Making a bootstrap see the offset charge of a circuit of four Josephson junctions on three islands

Superconducting islands 1, 2 and 3 and the ground, 0, are joined by the junctions 1–2 (area 0.5), 1–3 (area 0.5), 2–0 and 2–3 (area 0.5). A junction of the default area, 1, has capacitance C and Josephson energy 0.5, in units of e²/2C. A further capacitance 0.5C joins each of 1–0, 2–0 and 3–0. H = 4(n − g)ᵀc⁻¹(n − g) + V, where c is the capacitance matrix in units of C, nⱼ = −i ∂/∂φⱼ counts Cooper pairs, with no cut-off, the offset charges are g = (0.4, 0, 0.5), and
  V = −0.5 cos φ₂ − 0.25 cos(φ₁ − φ₃) − 0.25 cos(φ₁ − φ₂) − 0.25 cos(φ₂ − φ₃).
Bound the ground energy E₀.

Bounds, including those on the charging energy, ε and the shift, are rounded outwards (lower ones down, upper ones up). Gaps and percentages come from the printed numbers.

Here c = [1.5, −0.5, −0.5; −0.5, 2.5, −0.5; −0.5, −0.5, 1.5], so the charging energy at g = 0 is 3.5n₁² + 2n₁n₂ + 3n₁n₃ + 2n₂² + 2n₂n₃ + 3.5n₃². With the offsets it is 3.5n₁² + 2n₁n₂ + 3n₁n₃ + 2n₂² + 2n₂n₃ + 3.5n₃² − 4.3n₁ − 1.8n₂ − 4.7n₃ + 2.035. With uⱼ = exp(iφⱼ), n − g has the same commutators as n, so squares alone can't prove more than the ground energy at g = 0. But charges are integers, which makes each of these products P nonnegative:
  n₁(n₁ − 1), n₂(n₂ − 1), n₃(n₃ − 1), (n₁ + n₂)(n₁ + n₂ − 1), (n₁ + n₃)(n₁ + n₃ − 1), (n₂ + n₃)(n₂ + n₃ − 1), (n₁ − n₃)(n₁ − n₃ + 1), (n₁ − n₂)(n₁ − n₂ − 1), (n₂ − n₃)(n₂ − n₃ + 1), (n₁ + n₂ + n₃)(n₁ + n₂ + n₃ − 1)

Subtracting
  1.3n₁(n₁ − 1) + 2n₃(n₃ − 1)
leaves the charging energy 2.2n₁² + 2n₁n₂ + 3n₁n₃ + 2n₂² + 2n₂n₃ + 1.5n₃² − 3n₁ − 1.8n₂ − 2.7n₃ + 2.035, which is at least 0.7878 for all real n. Its offset can only raise the energy, so E₀ ≥ 0.7878 + min ε, where ε is the local energy of any exp F under 2.2n₁² + 2n₁n₂ + 3n₁n₃ + 2n₂² + 2n₂n₃ + 1.5n₃² + V. Take
  F = 0.2 cos φ₂ + 0.31 cos(φ₁ − φ₃) + 0.08 cos(φ₁ − φ₂) + 0.14 cos(φ₂ − φ₃)
  ∂₁F = −0.31 sin(φ₁ − φ₃) − 0.08 sin(φ₁ − φ₂)
  ∂₂F = −0.2 sin φ₂ + 0.08 sin(φ₁ − φ₂) − 0.14 sin(φ₂ − φ₃)
  ∂₃F = 0.31 sin(φ₁ − φ₃) + 0.14 sin(φ₂ − φ₃)
  ε = −0.095375 − 0.016 cos φ₁ − 0.1 cos φ₂ − 0.028 cos φ₃ − 0.0498 cos(φ₁ − φ₃) − 0.074 cos(φ₁ − φ₂) + 0.04 cos 2φ₂ − 0.05736 cos(φ₂ − φ₃) + 0.016 cos(φ₁ − 2φ₂) + 0.028 cos(2φ₂ − φ₃) + 0.033635 cos(2φ₁ − 2φ₃) + 0.01736 cos(2φ₁ − φ₂ − φ₃) + 0.00704 cos(2φ₁ − 2φ₂) + 0.0168 cos(φ₁ − 2φ₂ + φ₃) + 0.0147 cos(2φ₂ − 2φ₃)
A sum of squares proves ε ≥ −0.35, so E₀ ≥ 0.4378. On the charge states (0, −1, 1), (0, 0, 1), (0, 1, 0), (0, 1, 1), (1, −1, 1), (1, 0, 0),
  H = [2.635, −0.25, 0, 0, 0, 0; −0.25, 0.835, −0.125, −0.25, −0.125, −0.125; 0, −0.125, 2.235, 0, 0, −0.125; 0, −0.25, 0, 3.035, 0, 0; 0, −0.125, 0, 0, 2.835, −0.125; 0, −0.125, −0.125, 0, −0.125, 1.235],
and the vector (0.13, 1, 0.11, 0.11, 0.08, 0.29) gives E₀ ≤ 0.718.

Level L imposes ⟨O†O⟩ ≥ 0 on products of up to L of V's exponentials, or up to L − 1 and one charge, and ⟨O†PO⟩ ≥ 0 on products of up to L − 1. The duals are checked exactly. The gap is the distance to the best upper bound, relative to the shift E₀(g) − E₀(0) ≈ 0.787.

L | free moments | lower bound without P | with P | gap | seconds
1 | 38 | −0.17 | 0.51 | 0.24 | 0.06
2 | 340 | −0.0893 | 0.6968 | 0.0028 | 8

A trial state with all |nⱼ| ≤ 9 gives E₀ ≤ 0.6990. At g = 0, the last bound without P and a similar trial state put E₀(0) in [−0.0893, −0.0884], so the shift lies in [0.7852, 0.7883].

kept at level 2 (selected cases) | lower bound | part of the full gain
no P | −0.0893 | 0%
only ⟨P⟩ ≥ 0 | 0.6461 | 93.6%
only single islands' P | 0.6895 | 99.1%
only P = n₁(n₁ − 1) | 0.3266 | 52.9%
only P = n₂(n₂ − 1) | −0.0893 | 0%
only P = n₃(n₃ − 1) | 0.5146 | 76.8%
only P = (n₁ + n₂)(n₁ + n₂ − 1) | 0.0933 | 23.2%
only P = (n₁ + n₃)(n₁ + n₃ − 1) | −0.0696 | 2.5%
only P = (n₂ + n₃)(n₂ + n₃ − 1) | 0.1355 | 28.6%
only P = (n₁ + n₂ + n₃)(n₁ + n₂ + n₃ − 1) | −0.0751 | 1.8%
everything | 0.6968 | 100%

The last optimum without P has ⟨n⟩ = g, and its least ⟨P⟩ is ⟨n₃(n₃ − 1)⟩ = −0.24, which no integer charge allows.

As the first offset varies:

g₁ | E₀, from level 2 and a trial state
0 | [0.6899, 0.6991]
0.1 | [0.6349, 0.6383]
0.2 | [0.5982, 0.6007]
0.3 | [0.6209, 0.6231]